The mean square radius and mean inverse radius of an exciton in Haken's polaron potential, for l = 1

One particle moves in the 3D continuum with H = −½∇² + V, where V = −1/r − exp(−r)/(6r) − exp(−2r)/(6r). Its lowest state with angular momentum l = 1 is ψ, with energy E₀. Enclose the mean square radius ⟨r²⟩ and the mean inverse radius ⟨1/r⟩, using trial functions that are r exp(−κr) times a polynomial of n terms. Bounds are rounded outwards. Widths are taken from the printed bounds; other table entries, intermediate steps and diagnostics use unrounded values.

The bound τ is rounded up, except where it multiplies another number. The table's energies E are rounded up too.

The exponentials are at most 1, so V ≥ −4/(3r), and the second l = 1 level is at least that Coulomb problem's, β = −8/81.

Take the radial trial function φ = (1 − r/50)g, with g = r exp(−r/2). Averages over the density g²r² are [rᵏ exp(−μr)] = (1/24)(k + 4)!/(1 + μ)^(k + 5). Hφ = hg, with h = 1/(25r) − 27/200 + r/400 + (−1/(6r) + 1/300) exp(−r) + (−1/(6r) + 1/300) exp(−2r). The squared norm is 1 − 1/5 + 3/250 = 203/250, while [(1 − r/50)h] ≈ −0.104188 and [h²] ≈ 0.0134485. So E ≈ −0.12831, which before rounding leaves the variance σ² ≈ 9.8537×10⁻⁵. By Temple and Eckart, φ's angle to ψ has tan θ ≤ τ = σ/(β − E) = 0.0099266/0.029545 ≈ 0.3360.

A small angle alone does not bound an unbounded A. But expanding ⟨ψ|A|φ⟩ about either state shows that their means differ by at most τ(Δ + Δ_ψ), where Δ and Δ_ψ are the standard deviations of A in φ and ψ. For A = r², φ has ⟨A⟩ = 192/7 ≈ 27.43 and ⟨A²⟩ = 40560/29, so Δ = 25.42. The gap limits ψ's spread: Aψ's excited part has the energy ½⟨A′²⟩, so Δ_ψ² ≤ ⟨A′²⟩/(2(β − E)) = 67.69⟨r²⟩. The unknown X = ⟨r²⟩ then obeys X ≤ 35.97 + 2.764√X, so X ≤ 56.81. From below, A ≥ 0 is enough (Weinhold): ⟨A⟩ ≥ ⟨ψ|A|φ⟩²/27.43 ≥ (27.43 − 0.3360×25.42)²/(27.43(1 + τ²)) ≈ 11.68.

For A = 1/r, φ has ⟨A⟩ = 53/203 ≈ 0.2611 and ⟨A²⟩ = 79/870, so Δ = 0.1505. For l = 1, the kinetic energy T obeys T/2 − 4/(3r) ≥ −4/9, so T ≤ 2(H + 4/9), and Hardy's 1/r² ≤ 8T/9 gives Δ_ψ² ≤ 0.5620 − ⟨A⟩² ≤ 0.7340², with the lower bound found next. So ⟨A⟩ ≤ 0.2611 + 0.3360×(0.1505 + 0.7340) ≈ 0.5583. From below, A ≥ 0 is enough (Weinhold): ⟨A⟩ ≥ ⟨ψ|A|φ⟩²/0.2611 ≥ (0.2611 − 0.3360×0.1505)²/(0.2611(1 + τ²)) ≈ 0.1525.

Each row takes the round κ with the least τ, in a range set by a numerical estimate of ⟨r⟩, with round coefficients up to n = 2 and Ritz vectors beyond, all evaluated in exact rationals. The times leave out the search:
n | κ | ms | E | σ | τ | ⟨r²⟩ in φ | in ψ | ⟨1/r⟩ in φ | in ψ
1 | 1/2 | 0.6 | −0.128118 | 0.0129 | 0.441 | 30.00 | [8.7, 73.5] | 0.2500 | [0.116, 0.640]
2 | 1/2 | 4 | −0.128310 | 0.00993 | 0.336 | 27.43 | [11.6, 56.9] | 0.2611 | [0.152, 0.559]
3 | 2/3 | 7 | −0.128355 | 0.00284 | 0.0961 | 27.71 | [22.8, 34.9] | 0.2611 | [0.230, 0.345]
4 | no smaller τ found | – | – | – | – | – | – | – | –
6 | 3/4 | 10 | −0.128378 | 0.00131 | 0.0442 | 28.16 | [25.8, 31.4] | 0.2606 | [0.246, 0.299]
8 | 4/5 | 23 | −0.128378 | 0.000366 | 0.0124 | 28.17 | [27.5, 29.1] | 0.2606 | [0.256, 0.272]
12 | 4/5 | 40 | −0.128378 | 4.36×10⁻⁵ | 0.00148 | 28.17 | [28.09, 28.28] | 0.2606 | [0.2600, 0.2619]

The last intervals are 0.67% and 0.73% of their middles wide. Finite differences (uncertified) give ⟨r²⟩ = 28.17 and ⟨1/r⟩ = 0.2606, and the rest of the spectrum from −0.0565, so β keeps 41% of the gap. The worked φ's true tan θ is 0.017, against 0.34. For ⟨r²⟩, the true Δ_ψ is 26.6, against the last row's bound of 43.7.